Certified correlations of a spin-½ Heisenberg strip with three sites, one triangle and six squares per cell

Each cell n ∈ ℤ has spins aₙ, bₙ and cₙ of length ½ (ħ = 1), and

H = Σₙ [aₙ·bₙ + aₙ·cₙ + aₙ·aₙ₊₁ + bₙ·cₙ + bₙ·cₙ₊₁ + 2 cₙ·bₙ₊₁ + cₙ·aₙ₊₂].

Bound the mean of O = cₙ·bₙ₊₁, averaged over n, in every ground state, and then other correlations.

Bounds, including those on probabilities, are rounded outwards (lower ones down, upper ones up). Widths and probabilities come from the printed bounds.

The spectrum of O runs from −0.75 to 0.25. A matrix-product state of bond dimension χ = 48 has energy at most U = −2.408 per cell. A ground state of H is a trial state for H + tΣₙO, so if that operator's energy is at least L(t), then t⟨O⟩ ≥ L(t) − U.

For t = −2, that operator is the sum of the translates of

K = 0.25 a₂·b₂ + 0.75 a₃·b₃ + a₃·c₃ + a₂·a₃ + 0.5 b₂·c₂ + 0.5 b₃·c₃ + b₂·c₃ + c₁·a₃.

The sectors of K begin at −2.0896 for total spin ½, −2.0904 for 3/2, −0.935 for 5/2 and 1.5 for 7/2. So ⟨O⟩ ≤ (−2.091 + 2.408)/(−2) ≤ −0.158.

Averaged over translations, any state's density matrix on the consecutive sites a₁, b₁, c₁, a₂, b₂, c₂, a₃, b₃, c₃, a₄, b₄ (written a₁…b₄) has equal marginals on its first and last eight spins. Minimizing the energy over all such matrices, at round values of t picked with hindsight from the optimization below, gives:

t | L(t) | ⟨O⟩
−2 | −1.724 | ≤ −0.342
−1 | −2.017 | ≤ −0.391
−0.5 | −2.259 | ≤ −0.298
1 | −3.159 | ≥ −0.751
2 | −3.828 | ≥ −0.710
5 | −5.952 | ≥ −0.709

With t optimized for each side, and shown rounded, the interval closes as follows. Each row rests on separate certificates, which are not printed. At infinite t, H drops out, which leaves a bound on O alone, such as an end of its spectrum. Widths are fractions of the operator's spectral range.

best cluster tried of each length, by L(0) | L(0) | best t (lower, upper) | ⟨O⟩ | width | time
b₁…a₃ | −3.376 | ∞, −2.34 | −0.75 to −0.059 | 69% | 0.08 s
c₁…c₃ | −2.786 | 21, −1.692 | −0.747 to −0.263 | 48% | 0.1 s
c₁…a₄ | −2.647 | 4.5, −1.52 | −0.715 to −0.317 | 40% | 0.2 s
b₁…a₄ | −2.542 | 3.23, −1.15 | −0.707 to −0.389 | 32% | 0.3 s
b₁…b₄ | −2.538 | 3.1, −1.153 | −0.705 to −0.394 | 31% | 0.9 s
a₁…b₄ | −2.538 | 3.1, −1.1587 | −0.705 to −0.395 | 31% | 3 s

Without any U, a₁…b₄ allows −0.75 to 0.25; with U = −1.542 (χ = 1), −0.75 to 0.056; with U = −2.068 (χ = 2), −0.75 to −0.173; with U = −2.305 (χ = 4), −0.729 to −0.315; with U = −2.371 (χ = 8), −0.716 to −0.364.

The same method bounds other means. The last two columns, from the density matrix that gives L(0) and from the trial state, are uncertified.

operator | spectral range | proved on a₁…b₄ | width | at L(0) | trial state
aₙ·bₙ | 1 | −0.425 to −0.076 | 35% | −0.254 | −0.251
aₙ·cₙ | 1 | −0.388 to −0.042 | 35% | −0.212 | −0.215
aₙ·aₙ₊₁ | 1 | −0.487 to −0.260 | 23% | −0.406 | −0.361
bₙ·cₙ | 1 | −0.281 to 0.195 | 48% | 0.002 | 0.021
bₙ·cₙ₊₁ | 1 | −0.497 to −0.050 | 45% | −0.278 | −0.184
cₙ·bₙ₊₁ | 1 | −0.705 to −0.395 | 31% | −0.585 | −0.599
cₙ·aₙ₊₂ | 1 | −0.396 to −0.048 | 35% | −0.219 | −0.219
cₙ·aₙ₊₁ | 1 | 0.051 to 0.243 | 19% | 0.174 | 0.178
bₙ·aₙ₊₁ | 1 | 0.035 to 0.243 | 21% | 0.171 | 0.172

These averages over n have consequences. The spins aₙ and aₙ₊₁ are entangled for at least some n, as −0.26 < −0.25, the limit for separable states, and form a singlet with mean probability 51.0 to 73.7%. The spins cₙ and bₙ₊₁ are entangled for at least some n, as −0.395 < −0.25, and form a singlet with mean probability 64.5 to 95.5%. The sign of ⟨bₙ·cₙ⟩ stays open.